Building a superpotential for a hypernuclear Woods–Saxon well, one function at a time

In the continuum in three dimensions, H = −18∇² + V(r), in MeV and fm, with V(r) = −28/(1 + e^((r − 2.5)/0.625)). Bound the lowest level E with ℓ = 0 and with ℓ = 1 by factorizing H. Errors are relative to the binding energy.

Bounds are rounded outwards (lower ones down, upper ones up). Errors come from the printed numbers, unless stated otherwise.

For ℓ = 0 and any φ(r), let A = d/dr − 1/r + φ. On reduced radial functions H = 18A†A + L, where L = V + 18(φ′ + 2φ/r − φ²), so E ≥ inf L (Barta), as A†A ≥ 0. If the solution of Au = 0 has a finite norm and energy, it gives the upper bound ⟨L⟩. Maximizing inf L is a convex problem. Of 27 candidate terms, each step adds the one that does best and can be rounded and proved in interval arithmetic, with near ties going to the shorter formula. A few of the others, picked by rank, are compared with it, using unrounded and uncertified optima. The tables give each step's bounds, L at a few radii, and the time to round and prove the lower bound. Errors are measured from the middle of the node count's interval.

1. Alone, r/(25 + r²) leaves an error of 13%. Using r e^(−0.04r²) instead would make it 1.2 times as large, and using r e^(−0.2r) instead would make it 1.6 times as large. With φ = 9.5r/(25 + r²), L = 513/(25 + r²) − 28/(1 + e^(1.6r − 4)) − 1966.5r²/(25 + r²)² ≥ −11, tightest at r ≈ 1.9. Here u = r (25 + r²)^(−4.75).
2. Adding r/√(4 + r²) removes 39% of the error. That gain would be 65% as large with r e^(−0.2r), under 1% with 1/√r and under 1% with a constant. With φ = 14r/(25 + r²) − 0.49r/√(4 + r²), L = −26.46/√(4 + r²) − 4.3218r²/(4 + r²) + 756/(25 + r²) + 8.82r²/(4 + r²)^(3/2) + 246.96r²/((25 + r²)√(4 + r²)) − 28/(1 + e^(1.6r − 4)) − 4032r²/(25 + r²)² ≥ −10.52, tightest at r ≈ 0, 1.7 and 5.9.
3. Adding r e^(−0.04r²) removes 51% of the error. That gain would be 39% as large with r/√(25 + r²), 3.2% with 1/√r and 2.9% with e^(−r). With φ = 11r/(25 + r²) − 0.71r/√(4 + r²) + 0.237r e^(−0.04r²), φ′ = −11(5 + r)(r − 5)/(25 + r²)² − 2.84/(4 + r²)^(3/2) + 0.00948(25 − 2r²)e^(−0.04r²) and L ≥ −10.14, tightest at r ≈ 0, 2.1 and 4.6.
4. Adding r e^(−0.25r²) removes 60% of the error. That gain would be 27% as large with e^(−2r). With φ = −10r/(25 + r²) + 0.74r/√(4 + r²) + 0.5766r e^(−0.04r²) − 0.221r e^(−0.25r²), φ′ = 10(5 + r)(r − 5)/(25 + r²)² + 2.96/(4 + r²)^(3/2) + 0.023064(25 − 2r²)e^(−0.04r²) + 0.1105(r² − 2)e^(−0.25r²) and L ≥ −9.92, tightest at r ≈ 0, 1.9 and 3.8.
5. Adding r/√(25 + r²) removes 45% of the error. That gain would be 44% as large with r e^(−r²). With φ = 8r/(25 + r²) + 1.2r/√(4 + r²) + 0.12r e^(−0.04r²) − 0.333r e^(−0.25r²) − 1.8993r/√(25 + r²), φ′ = −8(5 + r)(r − 5)/(25 + r²)² + 4.8/(4 + r²)^(3/2) + 0.0048(25 − 2r²)e^(−0.04r²) + 0.1665(r² − 2)e^(−0.25r²) − 47.4825/(25 + r²)^(3/2) and L ≥ −9.853, tightest at r ≈ 1.8 and 3.7.

A validated node count gives −9.7723 < E < −9.7722.
step | lower | error | upper | error | L(0.3) | L(1.1) | L(2) | L(3) | L(5) | time
1 | −11 | 13% | −9.755 | 0.18% | −7.03 | −9.20 | −10.98 | −8.90 | −9.91 | 20 ms
2 | −10.52 | 7.7% | u ∉ L² | – | −10.28 | −10.27 | −10.34 | −8.34 | −10.00 | 50 ms
3 | −10.14 | 3.8% | u ∉ L² | – | −9.84 | −9.47 | −10.13 | −9.50 | −9.92 | 80 ms
4 | −9.92 | 1.5% | −9.33 | 4.5% | −9.77 | −9.81 | −9.91 | −9.73 | −8.53 | 0.1 s
5 | −9.853 | 0.83% | u ∉ L² | – | −9.713 | −9.845 | −9.850 | −9.765 | −8.547 | 0.2 s

Refitting without one term multiplies the final unrounded error by 1.2 (r/(25 + r²)), 2.9 (r/√(4 + r²)), 1.3 (r e^(−0.04r²)), 3.9 (r e^(−0.25r²)) and 1.8 (r/√(25 + r²)).

For ℓ = 1, L = V + 18(φ′ + 4φ/r − φ²).

1. Alone, r e^(−0.04r²) leaves an error of 1880%. With φ = 0.335r e^(−0.04r²), L = 30.15e^(−0.04r²) − 0.4824r²e^(−0.04r²) − 2.02005r²e^(−0.08r²) − 28/(1 + e^(1.6r − 4)) ≥ −1.17, tightest at r ≈ 2.0 and 6.2.
2. Adding r/√(1 + r²) removes 5.4% of the error. That gain would be 67% as large with a constant. With φ = 0.3r e^(−0.04r²) + 0.09r/√(1 + r²), L = 8.1/√(1 + r²) + 27e^(−0.04r²) − 0.432r²e^(−0.04r²) − 0.1458r²/(1 + r²) − 0.972r²e^(−0.04r²)/√(1 + r²) − 1.62r²e^(−0.08r²) − 1.62r²/(1 + r²)^(3/2) − 28/(1 + e^(1.6r − 4)) ≥ −1.11, tightest at r ≈ 2.1 and 6.1. Here u = r² exp(3.75e^(−0.04r²) − 0.09√(1 + r²)).

A validated node count gives −0.05920 < E < −0.05919.
step | lower | error | upper | error | L(1) | L(2.3) | L(4.1) | L(8.9) | L(30) | time
1 | −1.17 | 1880% | u ∉ L² | – | 0.97 | −0.89 | 0.39 | −0.62 | 0.00 | 20 ms
2 | −1.11 | 1780% | 0.048 | 181% | 2.78 | −0.93 | 0.41 | −0.31 | 0.07 | 40 ms

These factorizations alone put the excitation energy between 8.6 and 10.0.